The vertical singlet–triplet gap of phosphinine, by partitioning

Phosphinine, C₅H₅P, is the planar ring P–CH–CH–CH–CH–CH, numbered 1 to 6 in that order. The ring atoms lie on a circle in the yz plane, with z pointing from its centre to P1 and numbers increasing from +z towards +y, and outside bonds are radial. Its bonds, and their symmetric copies, are P1–C2 = 1.74, C2–C3 = 1.40, C3–C4 = 1.40 and C–H = 1.09 Å. Ĥ is the Coulomb Hamiltonian of 6 π electrons (44 more are frozen) in 6 orbitals: π₁² π₂² π₃² of Hartree–Fock (RHF) in cc-pVDZ, and the 3 virtual π combinations closest to the STO-3G space. Its rounded integrals define a finite-basis problem, not the continuum one. Energies are in mEh, with totals counted from E(RHF) = −532.973 Eh. The Fock levels are π₁ −491 (23% on C4), π₂ −358 (27% each on C2 and C6), π₃ −318 (39% on P1), π₄ 169 (44% on P1), π₅ 222 (27% each on C3 and C5) and π₆ 414 (26% on C4). Percentages are uncertified weights of orbitals on atoms and, below, of vectors in excitations i → a of the RHF determinant (only the largest are listed). The active orbitals are then relaxed to minimize the mean energy of the two states below (CASSCF), and keep their names.

Bound G = E(triplet) − E(singlet) between the lowest states of each spin in these orbitals (labels in C₂v), from growing sets of perturbatively selected configurations. Bounds are rounded outwards. Widths are taken from the printed bounds; other table entries, intermediate steps and diagnostics use unrounded values.

As an exception, the bounds on G come from the printed bounds on the two energies. The Ritz bound U is rounded up.

Each set starts from the heaviest configuration in its spin's lowest state, as found by an untimed diagonalization. The kept configurations give a Ritz bound U, with residual r. Replacing Ĥ's block among the others by anything smaller gives a lower bound, as a small Schur complement. Two choices are a flat floor q, and a scaled diagonal U + κ(D − U), with D each configuration's mean energy. The best q and κ are found from that whole block, and proved by Cholesky factorizations. For small r, the scaled bound is usually about U − e₂/κ, where e₂ = Σr²/(D − U) is the second-order correction.

The singlet (95 ¹A₁ states) starts from RHF's occupations. Its largest second-order terms are 16.4 (π₂ π₃ → π₄ π₅), 11.1 (π₃² → π₄²) and 10.1 (π₂² → π₅²). With a residual norm of 209.35 and q = 178, the flat bound is 90.26 − √(87.74² + 209.35²) ≈ −136.8.
kept | ms | U | ‖r‖ | q | flat bound | e₂ | κ | scaled bound | state that limits κ
1 | 8 | 2.6 | 209 | 178 | −136.8 | 68.4 | 0.31 | −127.8 | 20% π₁ → π₄
3 | 8 | −12.7 | 192 | 188 | −135.5 | 51.3 | 0.36 | −118.1 | 30% π₃² → π₄²
7 | 10 | −43.5 | 153 | 194 | −131.1 | 25.1 | 0.48 | −94.8 | 8.5% π₁ π₃ → π₄ π₆
14 | 10 | −61.5 | 90.1 | 195 | −95.8 | 7.26 | 0.54 | −75.7 | 7.9% π₁ π₂ π₃ → π₄² π₅
25 | 11 | −66.6 | 62.8 | 208 | −89.9 | 3.25 | 0.60 | −73.0 | 17% π₁ π₃ → π₄²
43 | 14 | −69.5 | 33.1 | 360 | −72.9 | 0.837 | 0.71 | −70.9 | 15% π₁ π₂ π₃ → π₄ π₅ π₆
With 25 kept, the scaled bound is 2.4 under the uncertified −70.598, and the flat one 19. Plain U − e₂ is no bound: with 1 kept it gives −65.8, above that −70.598.

The triplet (93 ³A₁ states) starts from π₃ → π₄. Left outside is a state that is 81% π₂ → π₅, too low for a useful κ. With a residual norm of 207.22 and q = 99, the flat bound is 112.28 − √(13.28² + 207.22²) ≈ −95.4.
kept | ms | U | ‖r‖ | q | flat bound | e₂ | κ | scaled bound | state that limits κ
1 | 5 | 125.6 | 207 | 99 | −95.4 | – | – | – | 81% π₂ → π₅
3 | 9 | 102.7 | 191 | 165 | −60.4 | 53.7 | 0.17 | −38.8 | 36% π₁ → π₄
14 | 9 | 70.4 | 137 | 170 | −46.7 | 23.5 | 0.26 | −11.6 | 34% π₁ → π₄
15 | 10 | 66.3 | 126 | 170 | −45.2 | 19.5 | 0.26 | −11.3 | 34% π₁ → π₄
25 | 12 | 55.1 | 100 | 237 | −15.5 | 11.8 | 0.47 | 23.1 | 43% π₁ → π₄
42 | 13 | 42.7 | 56.0 | 667 | 37.1 | 2.56 | 0.67 | 38.5 | 15% π₁ π₂² → π₄ π₅²
With 25 kept, the scaled bound is 16 under the uncertified 39.384, and the flat one 55. Plain U − e₂ is no bound: with 3 kept it gives 49.0, above that 39.384. Ignoring the signs outside the kept 25, as Gershgorin's discs do, would cut κ from 0.47 to −0.03.

Factorizations show that no other symmetry of either spin in this space falls below its bound. Row by row, with the better lower bound, G lies in [−98.0, 253.4], [−26.1, 220.8], [31.9, 165.2], [50.2, 142.0], [89.7, 128.1] and [108.0, 113.6]. The last is [2.93, 3.10] eV, with a width of 5.1% of the uncertified |G| = 110.0 mEh. In this space the singlet is lower, as row 3 is the first to show.